Stretching zero-point energy of HPF⁻

Consider the 2 bonds of HPF⁻, leaving out all other motion: 1 is P–F (1.727 Å, a = 1.87 Å⁻¹); 2 is P–H (1.439 Å, a = 1.73 Å⁻¹). With Δrᵢ a bond's extension and aᵢ its Morse parameter, let xᵢ = aᵢΔrᵢ ∈ ℝ, pᵢ = −i∂/∂xᵢ and yᵢ = 1 − exp(−xᵢ). Wilson's kinetic matrix and B3LYP/def2-TZVPPD force constants, rounded and without couplings under 0.4%, give symmetric matrices g and f. In cm⁻¹, H = p·gp + y·fy, with

p·gp = 5.01p₁² + 51.7p₂² − 0.32p₁p₂,
y·fy = 18600y₁² + 23600y₂² + 1400y₁y₂.

Bound its lowest eigenvalue E. All claims are about this model, not about experiment.

Bounds, including any figure marked "at least" or "at most", are rounded outwards (lower ones down, upper ones up); within lower bounds, ε and d·η/2 are rounded up, and the bonds' energies down, while the full N is shrunk slightly. The percentages below come from the printed numbers.

Uncoupled, each bond would be a Morse oscillator with energy √(gᵢᵢfᵢᵢ) − gᵢᵢ/4, in all 304.01132 + 1091.66542 = 1395.67674. Since |2gᵢⱼpᵢpⱼ| ≤ ε(gᵢᵢpᵢ² + gⱼⱼpⱼ²) for ε = |gᵢⱼ|/√(gᵢᵢgⱼⱼ), and likewise for f, paying for the cross terms leaves the shares (0.99, 0.99) of the gᵢᵢ and (0.966, 0.966) of the fᵢᵢ. So E ≥ 297.28 + 1067.41 = 1364.69, and with one quantum in bond 1 the next level is at least 1951.82.

Completing a square with any vector field F(x) gives p·gp ≥ div F − F·g⁻¹F. Take F = N(y − η) for a matrix N with diagonal d, so that div F = Σdᵢ(1 − yᵢ), and put η = f⁻¹d/2. What remains is a quadratic form, and

E ≥ tr N − d·η/2 whenever f − Nᵀg⁻¹N ⪰ 0.

For N = diag(298.4, 1097.4) that matrix has the pivots 825, 3.80, and E ≥ 1395.8 − 13.71. The choice N = √(gf) makes the matrix vanish. Its trace is half the sum of the harmonic frequencies 610.2, 2209.1, which before their rounding is at least 1409.62944. It has d = (305.09, 1104.54) and η = (0.00733, 0.0232), whose unrounded values give d·η/2 ≤ 13.92177. A rounded version that passes the test exactly is N = [305.08, −0.19; 23.56, 1104.53], which gives 1395.688.

From above, take the product of exp(−bᵢ(1 − mᵢ)xᵢ + bᵢyᵢ), with b = (60.93, 21.37) and means ⟨y⟩ = m = (0.00733, 0.0232). Its energy is 691.109 (kinetic) + 690.881 (variances) + 13.940 (m·fm). Ritz's method multiplies it by polynomials in y. Each distance below is to the best opposite bound, 1395.708471 or 1395.708474, relative to the anharmonic correction 13.92177.

method | bound | distance | time
N diagonal | ≥ 1382.09 | 98% | 20 ms
N full (4 entries) | ≥ 1395.70767 | 0.0058% | 2 ms
degree 0 (1 function) | ≤ 1395.94 | 1.7% | 10 ms
degree 2 (6 functions) | ≤ 1395.7123 | 0.028% | 10 ms
degree 4 (15 functions) | ≤ 1395.708483 | 8.6×10⁻⁵% | 10 ms
degree 6 (28 functions) | ≤ 1395.708474 | 2.2×10⁻⁵% | 10 ms

Temple's inequality, with the variance 0.0009598 at degree 6 and the next level's bound 1951.82, gives E ≥ 1395.708471. That beats the full N. So 1395.708471 ≤ E ≤ 1395.708474 for HPF⁻, and the uncoupled value is too low by at least 0.031.

Relative to the diagonal, bonds 1 and 2 are coupled by −0.010 in g and 0.033 in f, and their y's have correlation −0.018 in the Ritz state. Ignoring it costs at most 14 from below (N diagonal) and at most 0.24 from above (a product).

For other masses, recalculate the full N, and the Ritz value at degree 6 with b and m adapted to the new g. A deuteron on bond 2 makes g₂₂ = 26.69 and 1090.9320 ≤ E ≤ 1090.9329.

Gaps and ratios use the printed bounds unless stated. Intermediate decimals and uncertified values are each rounded from full precision. The final lower bound is from Temple's inequality. The rounded N that is printed proves less.